A sum of squares for the Majorana–Hubbard model on a graph of six sites and seven bonds

The γᵢ are Hermitian, with γᵢγⱼ + γⱼγᵢ = 2δᵢⱼ, and act on 8 states, of both fermion parities. A string is a Hermitian product such as iγ₁γ₂, and squares to 1. Enclose the lowest eigenvalue E₀ of
  (a) H = iγ₁γ₂ + iγ₁γ₃ + iγ₂γ₃ + iγ₃γ₄ + iγ₃γ₅ + iγ₄γ₆ + iγ₅γ₆ + 2γ₃γ₄γ₅γ₆
  (b) H = −2iγ₁γ₂ − 2iγ₁γ₃ − 2iγ₂γ₃ − iγ₃γ₄ − 2iγ₃γ₅ − iγ₄γ₆ + 3iγ₅γ₆ + γ₃γ₄γ₅γ₆
  (c) H = 3iγ₁γ₂ + iγ₁γ₃ + 2iγ₂γ₃ + 2iγ₃γ₄ + 2iγ₃γ₅ + 2iγ₄γ₆ + 2iγ₅γ₆ + 2γ₃γ₄γ₅γ₆

Bounds are rounded outwards (lower ones down, upper ones up). Unless stated otherwise, percentages come from the rounded numbers as printed.

(a) Giving each term its own lowest eigenvalue, E₀ ≥ −9. The aim is to write the energy as a constant plus squares A†A, whose means cannot be negative. Take
  A₁ = 2 − 5iγ₃γ₄ + 5iγ₅γ₆ + 2γ₃γ₄γ₅γ₆ − 3γ₄γ₅ + 3γ₃γ₆
    A₁†A₁ = 76 − 40iγ₃γ₄ + 40iγ₅γ₆ + 76γ₃γ₄γ₅γ₆ + 60iγ₃γ₅ + 60iγ₄γ₆
  A₂ = 3 + 10iγ₂γ₃ − 3γ₁γ₂ + 3γ₁γ₃ − 5γ₂γ₄ + 2iγ₂γ₄γ₅γ₆
    A₂†A₂ = 156 + 60iγ₂γ₃ + 60iγ₁γ₂ + 60iγ₁γ₃ + 100iγ₃γ₄ + 40γ₃γ₄γ₅γ₆ − 30γ₁γ₂γ₃γ₄ + 12iγ₁γ₂γ₃γ₄γ₅γ₆ − 20iγ₅γ₆
Let W = A₁†A₁ + A₂†A₂, and compare it with the energy term by term:
operator | coefficient in W | in 60H
iγ₁γ₂ | 60 | 60
iγ₁γ₃ | 60 | 60
iγ₂γ₃ | 60 | 60
iγ₃γ₄ | −40 + 100 = 60 | 60
iγ₃γ₅ | 60 | 60
iγ₄γ₆ | 60 | 60
iγ₅γ₆ | 40 − 20 = 20 | 60
γ₃γ₄γ₅γ₆ | 76 + 40 = 116 | 120
γ₁γ₂γ₃γ₄ | −30 | 0
iγ₁γ₂γ₃γ₄γ₅γ₆ | 12 | 0
1 | 76 + 156 = 232 | 0
So 60H = W − 232 + 40iγ₅γ₆ + 4γ₃γ₄γ₅γ₆ + 30γ₁γ₂γ₃γ₄ − 12iγ₁γ₂γ₃γ₄γ₅γ₆. As ⟨W⟩ ≥ 0 and no string's mean exceeds 1 in size, E₀ ≥ (−232 − 40 − 4 − 30 − 12)/60 = −53/10 = −5.3.

For an upper bound, start from the state with iγ₁γ₂ = iγ₃γ₄ = iγ₅γ₆ = −1. With c = cos θ and s = sin θ, U = exp(iθG/2) has U†PU = cP + i·sPG if P anticommutes with G. Apply U in turn for
  G = iγ₁γ₃, c₁ = 24/25, s₁ = −7/25
  G = iγ₂γ₃, c₂ = 24/25, s₂ = 7/25
Only products of the fixed strings have nonzero means in the starting state, so ⟨iγ₁γ₂⟩ = ⟨iγ₃γ₄⟩ = ⟨γ₃γ₄γ₅γ₆⟩ = −c₁c₂ = −576/625, ⟨iγ₁γ₃⟩ = −c₁s₂ = −168/625, ⟨iγ₂γ₃⟩ = s₁ = −7/25, ⟨iγ₃γ₅⟩ = ⟨iγ₄γ₆⟩ = 0, ⟨iγ₅γ₆⟩ = −1. This gives ⟨H⟩ = −576/625 − 168/625 − 7/25 − 576/625 − 1 + 2·(−576/625) = −5.2352.

Hence −5.3 ≤ E₀ ≤ −5.2352, a gap of 1.2% of the trial energy's depth below the spectrum's mean (at 0). Numerically (uncertified) E₀ ≈ −5.2582, so the lower bound has 65% of the slack. Of the unrounded lower bound's slack in the ground state, in shares rounded to add up, the squares in turn hold 33%, 43%, and the leftover terms 24%.

(b) Term by term, E₀ ≥ −14. Take
  A₁ = 2iγ₃γ₄ − 3iγ₃γ₅ − iγ₄γ₆ − γ₄γ₅ + 3γ₃γ₆
    A₁†A₁ = 24 − 4iγ₃γ₅ − 12iγ₄γ₆ + 12γ₃γ₄γ₅γ₆ − 12iγ₃γ₄ + 20iγ₅γ₆
  A₂ = 5γ₅ + iγ₁ − iγ₂ + 3iγ₃ + 4iγ₆
    A₂†A₂ = 52 − 10iγ₁γ₅ + 10iγ₂γ₅ − 30iγ₃γ₅ + 40iγ₅γ₆
  A₃ = (2 − 3i)γ₁ + (−2 − 3i)γ₂ − 4γ₃ + iγ₅
    A₃†A₃ = 43 − 24iγ₁γ₂ − 24iγ₁γ₃ + 4iγ₁γ₅ − 24iγ₂γ₃ − 4iγ₂γ₅ − 8iγ₃γ₅
Let W = 5A₁†A₁ + 2A₂†A₂ + 5A₃†A₃:
operator | in W | in 60H
iγ₁γ₂ | 5·(−24) = −120 | −120
iγ₁γ₃ | 5·(−24) = −120 | −120
iγ₂γ₃ | 5·(−24) = −120 | −120
iγ₃γ₄ | 5·(−12) = −60 | −60
iγ₃γ₅ | 5·(−4) + 2·(−30) + 5·(−8) = −120 | −120
iγ₄γ₆ | 5·(−12) = −60 | −60
iγ₅γ₆ | 5·20 + 2·40 = 180 | 180
γ₃γ₄γ₅γ₆ | 5·12 = 60 | 60
iγ₁γ₅ | 2·(−10) + 5·4 = 0 | 0
iγ₂γ₅ | 2·10 + 5·(−4) = 0 | 0
1 | 5·24 + 2·52 + 5·43 = 439 | 0
So 60H = W − 439. As ⟨W⟩ ≥ 0, E₀ ≥ −439/60 ≥ −7.3167.

For an upper bound, start from the state with iγ₁γ₂ = iγ₃γ₄ = 1, iγ₅γ₆ = −1. Apply U in turn for
  G = iγ₃γ₆, c₁ = 4/5, s₁ = −3/5
  G = iγ₂γ₃, c₂ = 4/5, s₂ = 3/5
  G = iγ₁γ₃, c₃ = 4/5, s₃ = −3/5
Then ⟨iγ₁γ₂⟩ = ⟨γ₃γ₄γ₅γ₆⟩ = c₂c₃ = 16/25, ⟨iγ₁γ₃⟩ = s₂ = 3/5, ⟨iγ₂γ₃⟩ = −c₂s₃ = 12/25, ⟨iγ₃γ₄⟩ = c₁c₂c₃ = 64/125, ⟨iγ₃γ₅⟩ = −s₁c₂c₃ = 48/125, ⟨iγ₄γ₆⟩ = −s₁ = 3/5, ⟨iγ₅γ₆⟩ = −c₁ = −4/5. This gives ⟨H⟩ = −2·(16/25) − 2·(3/5) − 2·(12/25) − 64/125 − 2·(48/125) − 3/5 + 3·(−4/5) + 16/25 = −7.08.

Hence −7.3167 ≤ E₀ ≤ −7.08, a gap of 3.3% of the trial energy's depth below the spectrum's mean (at 0). Numerically E₀ ≈ −7.1907, so the lower bound has 53% of the slack. The squares hold 57%, 18%, 25%.

(c) Term by term, E₀ ≥ −16. Take
  A₁ = 5 + 3iγ₁γ₂ + iγ₁γ₃ + 2iγ₂γ₃ + 2γ₃γ₄γ₅γ₆
    A₁² = 43 + 30iγ₁γ₂ + 10iγ₁γ₃ + 20iγ₂γ₃ + 20γ₃γ₄γ₅γ₆ + 12iγ₁γ₂γ₃γ₄γ₅γ₆
  A₂ = γ₃ − γ₆ + iγ₄ + iγ₅
    A₂†A₂ = 4 + 2iγ₃γ₄ + 2iγ₃γ₅ + 2iγ₄γ₆ + 2iγ₅γ₆
Let W = A₁² + 10A₂†A₂:
operator | in W | in 10H
iγ₁γ₂ | 30 | 30
iγ₁γ₃ | 10 | 10
iγ₂γ₃ | 20 | 20
iγ₃γ₄ | 10·2 = 20 | 20
iγ₃γ₅ | 10·2 = 20 | 20
iγ₄γ₆ | 10·2 = 20 | 20
iγ₅γ₆ | 10·2 = 20 | 20
γ₃γ₄γ₅γ₆ | 20 | 20
iγ₁γ₂γ₃γ₄γ₅γ₆ | 12 | 0
1 | 43 + 10·4 = 83 | 0
So 10H = W − 83 − 12iγ₁γ₂γ₃γ₄γ₅γ₆. Thus E₀ ≥ (−83 − 12)/10 = −19/2 = −9.5.

For an upper bound, start from the state with iγ₁γ₂ = iγ₃γ₄ = iγ₅γ₆ = −1. Apply U for
  G = iγ₂γ₄, c₁ = 24/25, s₁ = 7/25
Then ⟨iγ₁γ₂⟩ = ⟨iγ₃γ₄⟩ = ⟨γ₃γ₄γ₅γ₆⟩ = −c₁ = −24/25, ⟨iγ₁γ₃⟩ = ⟨iγ₃γ₅⟩ = ⟨iγ₄γ₆⟩ = 0, ⟨iγ₂γ₃⟩ = −s₁ = −7/25, ⟨iγ₅γ₆⟩ = −1. This gives ⟨H⟩ = 3·(−24/25) + 2·(−7/25) + 2·(−24/25) + 2·(−1) + 2·(−24/25) = −9.28.

Hence −9.5 ≤ E₀ ≤ −9.28, a gap of 2.4% of the trial energy's depth below the spectrum's mean (at 0). Numerically E₀ ≈ −9.3783, so the lower bound has 55% of the slack. The squares hold 53%, 47%, and the leftover terms 0%.